Ground-state bootstrap of an anharmonic well in a magnetic field

A spinless particle of unit mass and charge moves in ℝ², with ħ = 1, in a uniform field B = 1 across the plane. H = ½(p − A)² + V, with A = ½B(−y, x) and
  V = 0.5x² + 0.5x⁴ + 0.5y² + 0.25y⁴ + 0.1x²y.
Bound the ground energy E₀ on both sides.

Bounds, including those on V and trial energies, are rounded outwards (lower ones down, upper ones up). Widths and growth factors come from the printed numbers, and keep two significant digits.

Expanded,
  H = 0.5p_x² + 0.5p_y² − 0.5xp_y + 0.5yp_x + 0.5x⁴ + 0.25y⁴ + 0.1x²y + 0.625x² + 0.625y².
Means are averaged over the symmetry x → −x with complex conjugation. The equations of motion are
  i[H, x] = p_x + 0.5y
  i[H, y] = p_y − 0.5x
  i[H, p_x] = 0.5p_y − 2x³ − 0.2xy − 1.25x
  i[H, p_y] = −0.5p_x − y³ − 0.1x² − 1.25y
and stationarity gives
  O = x: ⟨p_x⟩ + 0.5⟨y⟩ = 0
  O = p_y: −0.5⟨p_x⟩ − ⟨y³⟩ − 0.1⟨x²⟩ − 1.25⟨y⟩ = 0
  O = xy: ⟨xp_y⟩ + ⟨yp_x⟩ − 0.5⟨x²⟩ + 0.5⟨y²⟩ = 0
  O = xp_x: ⟨p_x²⟩ + 0.5⟨xp_y⟩ + 0.5⟨yp_x⟩ − 2⟨x⁴⟩ − 0.2⟨x²y⟩ − 1.25⟨x²⟩ = 0
  O = yp_y: ⟨p_y²⟩ − 0.5⟨xp_y⟩ − 0.5⟨yp_x⟩ − ⟨y⁴⟩ − 0.1⟨x²y⟩ − 1.25⟨y²⟩ = 0
No operator lowers the ground energy, so ⟨O†[H, O]⟩ ≥ 0:
  O = x − iy: −⟨xp_y⟩ + ⟨yp_x⟩ + 0.5⟨x²⟩ + 0.5⟨y²⟩ + 1 ≥ 0
  O = p_x + ip_y: −0.5⟨p_x²⟩ − 0.5⟨p_y²⟩ + 2⟨x³p_y⟩ − ⟨y³p_x⟩ − 0.1⟨x²p_x⟩ + 0.2⟨xyp_y⟩ + 1.25⟨xp_y⟩ − 1.25⟨yp_x⟩ + 3⟨x²⟩ + 1.5⟨y²⟩ + 0.1⟨y⟩ + 1.25 ≥ 0
  O = p_x − ip_y: 0.5⟨p_x²⟩ + 0.5⟨p_y²⟩ − 2⟨x³p_y⟩ + ⟨y³p_x⟩ + 0.1⟨x²p_x⟩ − 0.2⟨xyp_y⟩ − 1.25⟨xp_y⟩ + 1.25⟨yp_x⟩ + 3⟨x²⟩ + 1.5⟨y²⟩ + 0.1⟨y⟩ + 1.25 ≥ 0
  O = p_x − ix: −⟨p_x²⟩ + 0.5⟨xp_y⟩ − 0.5⟨yp_x⟩ − 2⟨x⁴⟩ − 0.2⟨x²y⟩ + 1.75⟨x²⟩ + 0.1⟨y⟩ + 1.125 ≥ 0
  O = p_y − iy: −⟨p_y²⟩ + 0.5⟨xp_y⟩ − 0.5⟨yp_x⟩ − ⟨y⁴⟩ − 0.1⟨x²y⟩ + 0.25⟨y²⟩ + 1.125 ≥ 0
Products of x and p are Weyl-ordered.

The lowest Landau level and V ≥ −0.001, which a sum of squares proves, give E₀ ≥ 0.499. With mixed moments, H equals 1.23 + v†Gv, where the positive pivots of G's Gaussian elimination show that it is a sum of squares:
  v = (ip_y, p_x, y², x², y, ix, 1), G = [0.5, 0.186, −0.006, 0.039, 0.64, −0.25, −0.0025; 0.186, 0.5, 0, 0, 0.25, −0.698, 0; −0.006, 0, 0.25, 0, 0, 0, −0.0985; 0.039, 0, 0, 0.5, 0.05, 0.001, −0.177; 0.64, 0.25, 0, 0.05, 0.822, −0.336, −0.006; −0.25, −0.698, 0, 0.001, −0.336, 0.979, 0; −0.0025, 0, −0.0985, −0.177, −0.006, 0, 0.108], pivots ≈ 0.50, 0.43, 0.25, 0.50, 0.0022, 0.0041, 0.0063
So E₀ ≥ 1.23.

By themselves, squares O†O with O above weight 2 add nothing, since their leading terms can't cancel. They count in the rows that impose both ⟨O†O⟩ ≥ 0 and ⟨O†[H, O]⟩ ≥ 0. The weights are 1 for x and y and 2 for each momentum. The table has the least and greatest ⟨H⟩ that the constraints allow, for all O up to a weight, from exactly checked semidefinite duals. The width between them is relative to E₀ − min V ≈ 1.40.

constraints | free moments | lower | upper | width | seconds
squares only | 16 | 1.23 | none | — | 0.01
both, weight 2 | 13 | 1.23 | 1.68 | 0.32 | 0.03
both, weight 3 | 27 | 1.39621 | 1.409 | 0.0091 | 0.06
both, weight 4 | 43 | 1.3970213 | 1.397122 | 7.2×10⁻⁵ | 0.3
both, weight 5 | 70 | 1.39702431 | 1.39702441 | 7.1×10⁻⁸ | 1

A trial state with 46 oscillator states a mode gives E₀ ≤ 1.39702433. With constraints left out at weight 3, each bound's distance from the opposite end of the best interval, [1.39702431, 1.39702433], grows by the factor in brackets:

restriction | lower | upper
momenta appear in no product | 1.3932 (×4.7) | 1.67 (×23)
no O above weight 2 mixes variables | 1.3958 (×1.5) | 1.409 (×1.0)
⟨O†[H, O]⟩ ≥ 0 only to weight 2, stationarity kept | 1.23 (×210) | 1.68 (×24)
⟨O†O⟩ only to weight 2 | 1.24 (×190) | 1.67 (×23)

With ⟨H⟩ at most the trial state's energy, the constraints bound other means, beside uncertified values.

mean of | certified at weight 3 | an optimum with squares only
L = xp_y − yp_x | [0.0019, 0.0038] | 0.0011
x² + y² | [0.6331, 0.6361] | 0.75
y | [−0.0177, −0.0129] | −0.016
x² − y² | [−0.0481, −0.0437] | −0.038
(x² + y²)² | [0.766, 0.778] | 0.56

The trial states (x + iy)ᵐ exp(−(x² + y²)/4v) have energies
  m = 0: 0.25/v + 1.25v + 2.25v² ≤ 1.411 at v = 0.31
  m = 1: 0.5/v − 0.5 + 2.5v + 6.75v² ≤ 2.515 at v = 0.28
At B = 0, weight 3 and a trial state put the ground energy in [1.31581, 1.31675], so the diamagnetic shift is in [0.080274, 0.081215]. In other fields, at weight 3:

B | E₀ | ⟨xp_y − yp_x⟩
0.5 | [1.336, 1.350] | [−0.003, 0.008]
1.5 | [1.492, 1.503] | [0.001, 0.012]
2 | [1.6193, 1.6278] | [0.002, 0.014]